Certifying the spin gap of a C₁₂H₈ hydrocarbon with two pentagons and one heptagon in the Hubbard model

The molecule is C₁₂H₈, with the SMILES C1=CC=C2C=CC3=C2C(=C1)C=C3. Its 12 carbons, numbered in that order, have one π orbital each, and the 14 bonds are 1–2–…–10, 11–12, 1–10, 4–8, 7–12 and 9–11. The Hamiltonian is H = −t Σ hᵢⱼ + U Σ nᵢ↑nᵢ↓, where hᵢⱼ = Σσ (c†ᵢσ cⱼσ + h.c.) hops along a bond. Here t = 1 and U = 1, so energies are in units of t.

For 12 π electrons in this finite lattice model, E(S) is the lowest energy with total spin S. Which spin lies lowest, and by how much?

Bounds are rounded outwards (lower ones down, upper ones up). Gaps and percentages come from the rounded numbers.

The Hückel levels are −2.481, −1.708, −1.683, −1, −0.831, −0.480, 0.285, 0.594, 1.310, 1.901, 1.919 and 2.175, so 12 free electrons close a shell below a gap of 0.765. Atom by atom, the frontier orbitals are (0.08, 0.08, −0.04, −0.10, −0.50, −0.14, 0.43, 0.49, −0.10, −0.04, −0.50, −0.14) at −0.480 and (0.32, −0.32, −0.23, 0.39, 0.12, −0.42, 0, 0, −0.39, 0.23, −0.12, 0.42) at 0.285. The odd ring on atoms 7, 8, 9, 11 and 12 puts the graph outside Lieb's theorem. The table has the first four of the seven possible spins.

S | multiplets | free electrons | E(S) ≤ (Lanczos vector)
0 | 226,512 | −16.37 | −13.519
1 | 382,239 | −15.60 | −12.865
2 | 196,625 | −14.18 | −11.693
3 | 44,044 | −11.87 | −9.749

The trial states suggest Δ = E(1) − E(0) ≈ 0.654, but a positive lower bound on Δ needs a lower bound on E(1) above −13.519. We minimize ⟨H⟩ over moments for which ⟨A†B⟩ is a positive semidefinite matrix, and verify the dual solution in interval arithmetic. The sector enters as ⟨A†Z⟩ = 0 for Z = Σnᵢ − 12 and the total Sᶻ − S and S⁺, which annihilate a multiplet's top state. Moments are averaged over the symmetry (1↔2, 3↔10, 4↔9, 5↔11, 6↔12). Rung 0 draws A and B from 1, cᵢσ, nᵢ, nᵢ↑nᵢ↓, cᵢ↑cᵢ↓ and the spins Sᵢ, and each later rung adds a family, all together with adjoints, spin-rotated images and i ↔ j.

rung | added | moments | seconds | E(0) ≥ | E(1) ≥ | Δ ≥ | Δ ≤
0 | – | 261 and 474 | 0.5 | −16.078 | −15.531 | −2.012 | 3.213
1 | nᵢ↓cᵢ↑ on the 12 atoms | 364 and 680 | 0.6 | −13.720 | −13.140 | 0.379 | 0.855
2 | Sᶻᵢcⱼ↑ + S⁻ᵢcⱼ↓ on the 14 bonds | 823 and 1627 | 4.7 | −13.613 | −13.015 | 0.504 | 0.748
3 | nᵢcⱼ↑ on the 14 bonds | 1575 and 3151 | 30 | −13.602 | −13.000 | 0.519 | 0.737
4 | c†ᵢσ cⱼσ′ and cᵢσ cⱼσ′ on the 14 bonds | 2055 and 4446 | 63 | −13.602 | −12.997 | 0.522 | 0.737

Rung 1 is the first to prove Δ > 0, and the last bracket is 33% as wide as the expected gap. For the other spins, rung 1 without the condition on S⁺ gives E(S) ≥ −11.920 for all S ≥ 2. So the ground state is a singlet, and these bounds put every other spin at least 0.522 higher. The differences of each rung's two lower bounds, 0.580, 0.598, 0.602 and 0.605 from rung 1 on, are only estimates. At rung 2, a rotation-invariant mixture with only ⟨S²⟩ ≥ 2 has 823 moments and gives E(1) ≥ −13.614, a loss of 0.599. Keeping Sᶻ = 1 but dropping the condition on S⁺ gives −13.016, a loss of 0.001.

Some uncertified moments at rung 4, beside the symmetry-averaged trial states', are:

moment | S = 0, optimum | S = 0, trial | S = 1, optimum | S = 1, trial
⟨Sᶻ₁⟩ | 0.000 | 0.000 | 0.055 | 0.052
⟨Sᶻ₃⟩ | 0.000 | 0.000 | 0.039 | 0.016
⟨Sᶻ₄⟩ | 0.000 | 0.000 | 0.070 | 0.081
⟨Sᶻ₅⟩ | 0.000 | 0.000 | 0.134 | 0.139
⟨Sᶻ₆⟩ | 0.000 | 0.000 | 0.098 | 0.106
⟨Sᶻ₇⟩ | 0.000 | 0.000 | 0.081 | 0.087
⟨Sᶻ₈⟩ | 0.000 | 0.000 | 0.127 | 0.125
⟨h₁₂⟩ | 1.256 | 1.267 | 1.093 | 1.022
⟨h₁,₁₀⟩ | 1.292 | 1.290 | 1.375 | 1.465
⟨h₃₄⟩ | 1.186 | 1.200 | 1.026 | 0.986
⟨h₄₅⟩ | 1.009 | 1.006 | 1.014 | 1.018
⟨h₄₈⟩ | 0.912 | 0.908 | 0.997 | 1.026
⟨h₅₆⟩ | 1.453 | 1.477 | 1.211 | 1.211
⟨h₆₇⟩ | 0.988 | 0.979 | 1.116 | 1.129
⟨h₇₈⟩ | 1.164 | 1.190 | 0.757 | 0.721
electrons per orbital at −0.831 | 1.965 | 1.980 | 1.920 | 1.977
electrons per orbital at −0.480 | 1.921 | 1.985 | 1.063 | 1.001
electrons per orbital at 0.285 | 0.082 | 0.018 | 0.887 | 0.998
electrons per orbital at 0.594 | 0.045 | 0.018 | 0.155 | 0.023

For other values of U the first rungs give these lower bounds on Δ.

U | E(0) ≤ | E(1) ≤ | difference | rung 1 | rung 2
2 | −11.059 | −10.517 | 0.542 | −0.222 | 0.137
4 | −7.424 | −7.101 | 0.323 | −1.145 | −0.459
8 | −4.189 | −4.051 | 0.138 | −1.281 | −0.517
16 | −2.179 | −2.107 | 0.072 | −0.808 | −0.288